Casimir bounds for Mn₇ as a 7-site fragment of the triangular lattice

Sites 1, 2, 4, 5, 6, 7 are Mn⁴⁺ (s = 3/2); site 3 is Mn³⁺ (s = 2). H = Σ J Sᵢ·Sⱼ over 9 bonds (model values, cm⁻¹):
J = 60 on 1–3, 2–3, 3–4, 3–5
J = 30 on 1–2, 4–5, 4–7, 5–6, 5–7
Bound E₀, the lowest of its 20,480 energies, by splitting H into solvable pieces.

Bounds are rounded outwards (lower ones down, upper ones up). Gaps, the slack and its shares come from the printed numbers.

If H is a sum of pieces, E₀ is at least the sum of their lowest eigenvalues. S(A) sums the spins on the sites A, so S(A)² = Σ s(s+1) + 2Σ Sᵢ·Sⱼ. Two such spins of sizes a and b, coupled to c (written a ⊗ b → c), have S(A)·S(B) = [c(c+1) − a(a+1) − b(b+1)]/2. Images are under (1 2).

Minimizing each bond, E₀ ≥ −5×30×(3/2)×(3/2 + 1) − 4×60×(3/2)×(2 + 1) = −1642.5. That would need S₅·S(3,4,6,7) = −4.5 − 3×3.75 = −15.75, below its minimum −11.25.

A star is a site with some of its neighbours. A linear program shares the couplings among stars:
  30 S₃·S(1,2,4,5) ≥ −30×2×(6 + 1) = −420
  30 S₅·S(3,4,6,7) ≥ −30×(3/2)×(13/2 + 1) = −337.5
  15 S₁·S(2,3) ≥ −15×(3/2)×(7/2 + 1) = −101.25; likewise S₂·S(1,3)
  15 S₃·S(1,2) ≥ −15×2×(3 + 1) = −120
  30 S₄·S(3,7) ≥ −30×(3/2)×(7/2 + 1) = −202.5
Pairs in several pieces get their full J: 2×15 = 30 on 1–2; 30 + 2×15 = 60 on 1–3; 2×30 = 60 on 3–4, 3–5 (and pairs equivalent by symmetry). So E₀ ≥ −420 − 337.5 − 2×101.25 − 120 − 202.5 = −1282.5. No weights do better: ⟨Sᵢ·Sⱼ⟩ = −2.75 on 1–2; −4 on 1–3, 2–3; −3 on 3–4, 3–5; −2.25 on 4–5, 5–7; −3.75 on 4–7, 5–6 obeys all such inequalities at this energy. But it makes S(1,2,3)² = 13.5 + 2×(−2.75 − 2×4) = −8, below its minimum 0.

Adding triangles:
  30 S₃·S(1,2,4,5) ≥ −30×2×(6 + 1) = −420
  15 S(1,2,3)² ≥ 0
  7.5 S(3,4,5)² ≥ 0
  15 S₄·S(3,7) ≥ −15×(3/2)×(7/2 + 1) = −101.25
  7.5 S(4,5,7)² ≥ 7.5×(1/2)×(3/2) = 5.625
  15 S₅·S(3,6) ≥ −15×(3/2)×(7/2 + 1) = −101.25
  15 S₅·S(6,7) ≥ −15×(3/2)×(3 + 1) = −90
Pairs in several pieces get their full J: 2×30 = 60 on 1–3; 30 + 2×15 = 60 on 3–4, 3–5; 2×15 = 30 on 4–5, 4–7, 5–6, 5–7. Subtract the squares' s(s+1) terms, 22.5×6 + 67.5×3.75 = 388.125. So E₀ ≥ −420 − 101.25 + 5.625 − 101.25 − 90 − 388.125 = −1095. Bicliques such as S(3,7)·S(4,5) gain nothing.

S(A)², S(B)² and S(A)·S(B) commute, so mixed pieces are solvable too, bonded or not:
  60 S₃·S(1,2,4,5) + 8 S(1,2,4,5)² is least at 2 ⊗ 6 → 4: 60×(−14) + 8×42 = −504
  −16 S(1,2)·S(4,5) + 7 S(1,2)² + 5 S(4,5)² is least at 3 ⊗ 3 → 6: −16×9 + 7×12 + 5×12 = 0
  30 S₇·S(4,5) + 2 S(4,5)² is least at 3/2 ⊗ 3 → 3/2: 30×(−6) + 2×12 = −156
  30 S₅·S₆ ≥ −30×(3/2)×(3/2 + 1) = −112.5
Pairs in several pieces get their full J: 16 + 14 = 30 on 1–2; 16 − 16 = 0 on 1–4, 1–5; 16 + 10 + 4 = 30 on 4–5. Subtract the squares' s(s+1) terms, 60×3.75 = 225. So E₀ ≥ −504 − 156 − 112.5 − 225 = −997.5.

Any state's mean energy bounds E₀ from above. A collinear state with 3, 6, 7 down frustrates 1–2, 4–5 and gives −4×180 − 3×67.5 + 2×67.5 = −787.5. In a coupled state Sᵢ acts as gᵢS(A) (projection theorem), with g = 1 at first. Joining A to B adds the energy K times the product S(A)·S(B), where K = Σ J gᵢgⱼ over the bonds between them:
  Align S(1,2,4,5) to 6: g = 1/4, inner bonds 2×30×2.25 = 135.
  Align S(3,6,7) to 5: g = 3/10 for s = 3/2 and 2/5 for s = 2.
  S(1,2,4,5) with S(3,6,7), 6 ⊗ 5 → 1: product (2 − 42 − 30)/2 = −35, K = 4×60×(1/4)×(2/5) + 3×30×(1/4)×(3/10) = 30.75, energy −1076.25.
So E₀ ≤ 135 − 1076.25 = −941.25, with S = 1.

method | certified E₀ | relative gap to −953.35
9 bonds | ≥ −1642.50 | 72%
+ 29 stars | ≥ −1282.50 | 35%
+ 3 triangles | ≥ −1095.00 | 15%
+ 1 biclique | ≥ −1095.00 | 15%
4 pieces as above | ≥ −997.50 | 4.6%
SDP, ⟨O†O⟩ ≥ 0 for O linear in the spins (16 moments, <0.1 s) | ≥ −1250.93 | 31%
SDP, O quadratic (167 moments, <0.1 s) | ≥ −954.44 | 0.11%
collinear | ≤ −787.50 | 17%
coupled | ≤ −941.25 | 1.3%
diagonalization (blocks ≤ 490, 0.1 s) | −953.36 to −953.35 | 0

Uncertified ⟨Sᵢ·Sⱼ⟩, averaged over images, in the ground state (coupled state in brackets): 2.25 (2.25) on 1–2, −3.57 (−3.50) on 1–3, −3.42 (−3.50) on 3–4, −3.28 (−3.50) on 3–5, 2.13 (2.25) on 4–5, −2.94 (−2.63) on 4–7, −2.96 (−2.63) on 5–6, −2.56 (−2.63) on 5–7. The last split's slack, −953.35 + 997.5 = 44.15, divides among its pieces by how far their means in that state (from unrounded correlations) exceed their minima:
piece | mean | minimum | share with images
30 S₅·S₆ | −88.8 | −112.5 | 54%
30 S₇·S(4,5) + 2 S(4,5)² | −141.7 | −156 | 32%
−16 S(1,2)·S(4,5) + 7 S(1,2)² + 5 S(4,5)² | 3.4 | 0 | 8%
60 S₃·S(1,2,4,5) + 8 S(1,2,4,5)² | −501.3 | −504 | 6%

Diagonalization finds S = 1 for the ground state. It puts other total spins, led by 2, above −934.81, so at least 18.54 cm⁻¹ higher.